The best shape of cluster for the Hubbard model on the square lattice with flux π at n = 5/8

Spin-½ electrons move on an infinite two-dimensional lattice with sites A and B in each cell. Each cell's bonds, with the far end's cell offset in brackets, are of two types:
  α: A–B, B–A(1,0), with t = 1
  β: A–A(0,1), with t = 1; B–B(0,1), with t = −1
Each site has four bonds.

  H = −Σ_bonds t T_ij + Σ_sites U d_i,

with T_ij = Σ_σ (c†_iσ c_jσ + h.c.), n_i = n_i↑ + n_i↓ and d_i = n_i↑ n_i↓. Here U = 2. There are n = 5/8 electrons per site, or 5/4 per cell, and e is the ground-state energy per site.

Which of these clusters of seven sites gives the highest lower bound on e? Sites are named by position, so B10 is site B of cell (1,0).
  (a) A00 B00 A01 A10 B10 A20 B20
  (b) A01 B01 A02 B10 A11 B11 B12
  (c) A01 B01 A02 A10 A11 B11 A12
  (d) A00 B00 A01 B01 A02 A03 A04
  (e) A00 B00 A01 B01 B02 A12 B12
  (f) A00 B00 A01 B01 A02 B02 A03
  (g) A00 B00 A01 B01 B02 A11 A12
  (h) A00 B00 A01 B01 A02 B02 A11
  (i) A00 B00 A01 B01 B02 A10 A11

Bounds are rounded outwards (lower ones down, upper ones up). Gaps come from the printed numbers.

Averaging a ground state over the lattice's symmetries keeps its energy and gives equivalent terms equal means. All sites are equivalent. Symmetries may change signs of c, so within a type a hopping on a bond of opposite t counts with a minus sign. So if a cluster operator h has the same total coefficient, for each type of term, as one cell of H − μ Σ n_i, then 2e − 1.25μ = ⟨h⟩, which is at least the lowest level λ of h over all sectors of particle number and Sᶻ. Each bound has its own best μ, and a cluster's means refer to a mixture of the lowest states of h with the right density. A cell has two α bonds and two β bonds, so with the sites numbered as listed, equal weights are:
cluster | bonds | shape | weight of a bond (α, β) | of a site
(a) | α 12 24 45 56 67, β 13 | path | 2/5, 2 | 2/7
(b) | α 12 25 56, β 13 46 67 | tree | 2/3, 2/3 | 2/7
(c) | α 12 25 56, β 13 45 57 | tree | 2/3, 2/3 | 2/7
(d) | α 12 34, β 13 24 35 56 67 | 4-ring, three dangling sites | 1, 2/5 | 2/7
(e) | α 12 34 56 67, β 13 24 45 | 4-ring, three dangling sites | 1/2, 2/3 | 2/7
(f) | α 12 34 56, β 13 24 35 46 57 | two 4-rings, one dangling site | 2/3, 2/5 | 2/7
(g) | α 12 34 46 57, β 13 24 45 67 | two 4-rings | 1/2, 1/2 | 2/7
(h) | α 12 34 47 56, β 13 24 35 46 | two 4-rings, one dangling site | 1/2, 1/2 | 2/7
(i) | α 12 26 34 47, β 13 24 45 67 | two 4-rings, one dangling site | 1/2, 1/2 | 2/7

Upper bounds come from trial states. Uncorrelated sites, filled at random so as to minimize just the on-site terms, have energy 0. A Hartree–Fock state with no appreciable local spins and about equal densities on all sites gives e ≤ −1.2256. Separate strips holding 7/8 of the bonds, in matrix-product states of bond dimension 50, give e ≤ −1.1127. A gap is the distance from a lower bound to −1.2256, relative to the energy 1.2256 gained over the uncorrelated sites.

Each bound is at its best μ. N lists the particle numbers in one optimal mixture, with uncertified probabilities.
cluster | equal weights | optimized weights | gap | N | seconds
(a) | −2.6013 | −2.1265 | 74% | 4 (0.625), 5 (0.375) | 3
(b) | −2.1017 | −1.9098 | 56% | 4 (0.625), 5 (0.375) | 3
(c) | −2.0427 | −1.6934 | 38% | 4 (0.66), 5 (0.30), 6 (0.04) | 3
(d) | −2.0922 | −1.6520 | 35% | 4 (0.625), 5 (0.375) | 6
(e) | −1.8698 | −1.6518 | 35% | 4 (0.63), 5 (0.36), 6 (0.01) | 4
(f) | −1.7372 | −1.5785 | 29% | 4 (0.625), 5 (0.375) | 2
(g) | −1.6896 | −1.6211 | 32% | 4 (0.77), 5 (0.09), 6 (0.14) | 1
(h) | −1.7665 | −1.5818 | 29% | 4 (0.69), 5 (0.25), 6 (0.06) | 2
(i) | −1.7665 | −1.5818 | 29% | 4 (0.69), 5 (0.25), 6 (0.06) | 1

Cluster (f) is best after optimization, while with equal weights (g) is best. Here a cluster with more bonds always gives the better optimized bound. Reweighting helps (a) most, by 0.4748.

The weights of (a), at μ = −2.16, round to
  h = −0.84 T_12 − 0.76 T_24 − 0.31 T_45 − 0.06 T_56 − 0.03 T_67 − 2 T_13 + 1.69 d_1 + 0.8 d_2 + 0.81 d_3 + 0.54 d_4 + 0.13 d_5 + 0.01 d_6 + 0.02 d_7 + 1.77 n_1 + 0.59 n_2 + 1.36 n_3 + 0.39 n_4 + 0.18 n_5 + 0.03 n_6.
With 0, 1, 2, … electrons the lowest levels are about 0.00, −0.83, −1.44, −1.514, −1.553, −1.554, −1.537, −1.46, −1.38, −0.92, −0.39, 1.28, 3.23, 7.59, 12.64. The proved minimum gives e ≥ [−1.5537 − 2.16 × 1.25]/2 ≥ −2.1269. A separate certificate, not shown, has less rounded coefficients, and its own minimum over all particle numbers gives −2.1265.

The weights of (h), at μ = −1.75, round to
  h = −1.14(T_12 + T_56)/2 − 0.82 T_34 − 0.04 T_47 − 0.98(T_13 + T_35)/2 + 1.02(T_24 + T_46)/2 + 0.88(d_1 + d_5)/2 + 0.95(d_2 + d_6)/2 + 1.04 d_3 + 1.16 d_4 − 0.03 d_7 + 0.88(n_1 + n_5)/2 + 0.87(n_2 + n_6)/2 + 0.86 n_3 + 0.87 n_4 + 0.02 n_7.
The levels are about 0.00, −0.38, −0.71, −0.958, −0.976, −0.976, −0.972, −0.92, −0.81, 0.46, 1.83, 3.60, 5.44, 8.02, 11.00. The proved minimum gives e ≥ [−0.9764 − 1.75 × 1.25]/2 ≥ −1.5820. A separate certificate with less rounded coefficients gives −1.5818.

For (f), at μ = −1.8, h is the sum over rows of the coefficient times the average of the operators.
operators | equal share | mean at equal shares (uncertified) | optimized coefficient, rounded
T_ij on α bonds, total −2:
  T_12 | 1/3 | 0.79 | −0.53
  T_34 | 1/3 | 1.45 | −0.87
  T_56 | 1/3 | 1.01 | −0.6
T_ij on β bonds, total −2:
  T_13 | 1/5 | 0.60 | −0.49
  −T_24 | 1/5 | 0.99 | −0.44
  T_35 | 1/5 | 0.97 | −0.51
  −T_46 | 1/5 | 0.79 | −0.49
  T_57 | 1/5 | 0.75 | −0.07
d_i, total 4:
  d_1 | 1/7 | 0.02 | 0.41
  d_2 | 1/7 | 0.04 | 0.38
  d_3 | 1/7 | 0.17 | 1.06
  d_4 | 1/7 | 0.19 | 1.01
  d_5 | 1/7 | 0.11 | 0.65
  d_6 | 1/7 | 0.06 | 0.48
  d_7 | 1/7 | 0.01 | 0.01
n_i, total 3.6:
  n_1 | 1/7 | 0.47 | 0.44
  n_2 | 1/7 | 0.57 | 0.45
  n_3 | 1/7 | 0.89 | 0.87
  n_4 | 1/7 | 0.94 | 0.87
  n_5 | 1/7 | 0.73 | 0.47
  n_6 | 1/7 | 0.58 | 0.48
  n_7 | 1/7 | 0.20 | 0.02
The levels are about 0.00, −0.37, −0.68, −0.893, −0.909, −0.906, −0.889, −0.80, −0.64, 0.63, 2.01, 3.78, 5.66, 8.24, 11.20. The proved minimum gives e ≥ [−0.9087 − 1.8 × 1.25]/2 ≥ −1.5794. A separate certificate with less rounded coefficients gives −1.5785. Equal weights let ⟨n_4⟩ exceed ⟨n_7⟩ by 0.74, and the optimum brings both to about 0.63.

The gap 0.3529 of (f) splits among the terms of H by the difference of their uncertified means (each T as on the first bond of its type):
term | coefficient per site | mean in the bound | in the best trial state | part of the gap
T_ij on α bonds | −1 | 0.9115 | 0.7108 | 0.201
T_ij on β bonds | −1 | 0.7905 | 0.7102 | 0.080
d_i | 2 | 0.0618 | 0.0977 | 0.072

Two shapes can share H, each adding its own λ. Pairing (f) with (i) gives −1.5776, and pairing it with (a), (b), (c), (d), (e), (g) or (h) gains nothing at this precision.

Result: −1.5776 ≤ e ≤ −1.2256, a gap of 29%. The lower bound comes from pairing (f) with (i), by a separate certificate that is not shown.

With U tripled, the optimized bounds become (a) −1.8999, (b) −1.6916, (c) −1.4966, (d) −1.4965, (e) −1.4950, (f) −1.4049, (g) −1.4482, (h) −1.4013 and (i) −1.4013, so now (h) and (i) tie for best.